Bose–Hubbard model on the two-sublattice bcc lattice at filling 1/2

Each site of the infinite two-sublattice bcc lattice (A sites at the corners of cubes and B sites at their centres) holds any number of bosons, n = b†b. An A site (1/2 of all) has 8 neighbours, and a B site has 8 neighbours.
H = −Σ_⟨ij⟩ K_ij + Σ u_i, with K_ij = b_i†b_j + h.c. and u = 30n(n − 1), to which B sites add 60n.
Bound e, the lowest energy per site at mean density ⟨n⟩ = 1/2.

Bounds and percentage ranges are rounded outwards (lower ends down, upper ends up). Gaps and other percentages come from the printed numbers.

Anderson's bound writes H as a sum of overlapping cluster Hamiltonians h, each at least its lowest level. Single bonds need no chemical potential here. Each h conserves N = Σ n, so small N can be diagonalized (levels at or near the minimum are rounded down, to certified floors). For the tail of large N, h is bounded by a sum of one-site floors, since ±K_ij ≤ n_i + n_j.
A bond, from A to B, has h = −K₁₂ + (1/8)u₁ + (1/8)u₂. On |0, 2⟩, |1, 1⟩, |2, 0⟩ it is [45/2, −√2, 0; −√2, 15/2, −√2; 0, −√2, 15/2]. For N = 0…2 the lowest levels are 0, −0.1311, 6.024. For whole n the floor is 3.75n² − 4.75n ≥ 5n − 6 on A and 3.75n² + 2.75n ≥ 5n on B, so h ≥ 5N − 6, which is at least 4 from N = 2 on. So e ≥ 4 × (−0.1311) ≥ −0.525.

For the star of bonds around an A site, let h be 0.25u − 7.67n at the centre, plus the mean of 0.19u − 10.71n − 1.12K over its 8 neighbours. For N = 0…4 the lowest levels are 0, −7.6902, −7.666, −7.626, −7.572, and none is below −7.502 from there to N = 10. For whole n the floor is 7.5n² − 16.29n ≥ 1.4n − 10.19 on the centre and 0.7125n² − 0.76625n ≥ 1.4n − 1.4825 on each of 8 tips, so h ≥ 1.4N − 22.05, which is at least −6.65 from N = 11 on.
For the star of bonds around a B site, let h be 0.81u + 2.33n at the centre, plus the mean of 0.75u − 0.71n − 6.88K over its 8 neighbours. For N = 0…9 the lowest levels are 0, −0.204, −0.381, −0.529, −0.649, −0.739, −0.8, −0.8306, −0.8305, 4.458. For whole n the floor is 24.3n² + 19.75n ≥ 4n on the centre and 2.8125n² − 3.76125n ≥ 4n − 4.94875 on each of 8 tips, so h ≥ 4N − 39.59, which is at least 0.41 from N = 10 on.
The stars add up to H with u replaced by u − 8.38n, so e ≥ 4.19 + 1/2 × (−7.6902) + 1/2 × (−0.8306) ≥ −0.071.

Trial states bound e from above. The best Gutzwiller product of one-site states that was found has n = 1 on A, and n = 0 on B. On-site energy 0 and hopping 0 give, allowing 0.001 for rounding errors, e ≤ 0.001. Products of clusters of 2 sites, holding 1/8 of the bonds, give −0.008. Those of 4 sites, holding 1/4 of the bonds, give −0.016.

In the table, a cluster's bonds first have equal weights within a class, each with its share of its ends. Then each u, n and bond gets its own weight. The chemical potential is optimized for every entry. Sectors up to the listed N are certified one by one, on symmetric states, which hold the lowest level by Perron–Frobenius. Gaps from the reweighted bounds to −0.016 are relative to T = 0.0334, the size of the hopping energy in the cluster product.
clusters | sites | N ≤ | states in the largest sector | e ≥ (equal) | e ≥ (reweighted) | gap | seconds
bonds | 2 | 24 | 25 | −0.525 | −0.525 | 1524% | 0.05
4-rings | 4, 4, 4 | 6 | 30 | −0.271 | −0.271 | 763% | 0.09
stars | 9, 9 | 11 | 188 | −0.122 | −0.070 | 162% | 0.8

Once averaged over the lattice's symmetries, a state has the same ⟨n⟩, ⟨u⟩ and ⟨K⟩ throughout each class, and reweighting exploits that. The optimum of the equally weighted stars has these uncertified averages:
part | averages | its best share of the class's u or K
α: 1 A site of degree 8 | ⟨n⟩ = 0.99, ⟨u⟩ = 0.00 | 0.25
β: 8 B sites of degree 1 | ⟨n⟩ = 0.001, ⟨u⟩ = 0.05 | 0.18
8 bonds α–β | ⟨K⟩ = 0.06 | 0.14
γ: 1 B site of degree 8 | ⟨n⟩ = 0.01, ⟨u⟩ = 0.45 | 0.82
δ: 8 A sites of degree 1 | ⟨n⟩ = 1.00, ⟨u⟩ = 0.01 | 0.75
8 bonds γ–δ | ⟨K⟩ = 0.06 | 0.86
After reweighting, ⟨u⟩ = 0.01 on A sites, ⟨u⟩ = 0.15 on B sites and ⟨K⟩ = 0.04 on bonds. Leaving the weights of n, of u or of the bonds unoptimized gives −0.070, −0.071 or −0.072. With all weights free, also making equivalent sites agree on every P(n) up to n = 4 adds nothing visible. Thus −0.070 ≤ e ≤ −0.016, and the Gutzwiller bound is too high by 50% to 213% of T.

With the hopping scaled by s, using reweighted stars (the Gutzwiller bound stays at 0.001):
s | e ≥
1/4 | −0.005
1/2 | −0.017
3/4 | −0.039
5/4 | −0.113
3/2 | −0.167
2 | −0.327
As e is concave in s, the true hopping energy at s = 1 is at least (−0.167 + 0.016)/0.5 = −0.302 and at most (−0.016 + 0.005)/0.75 < −0.014.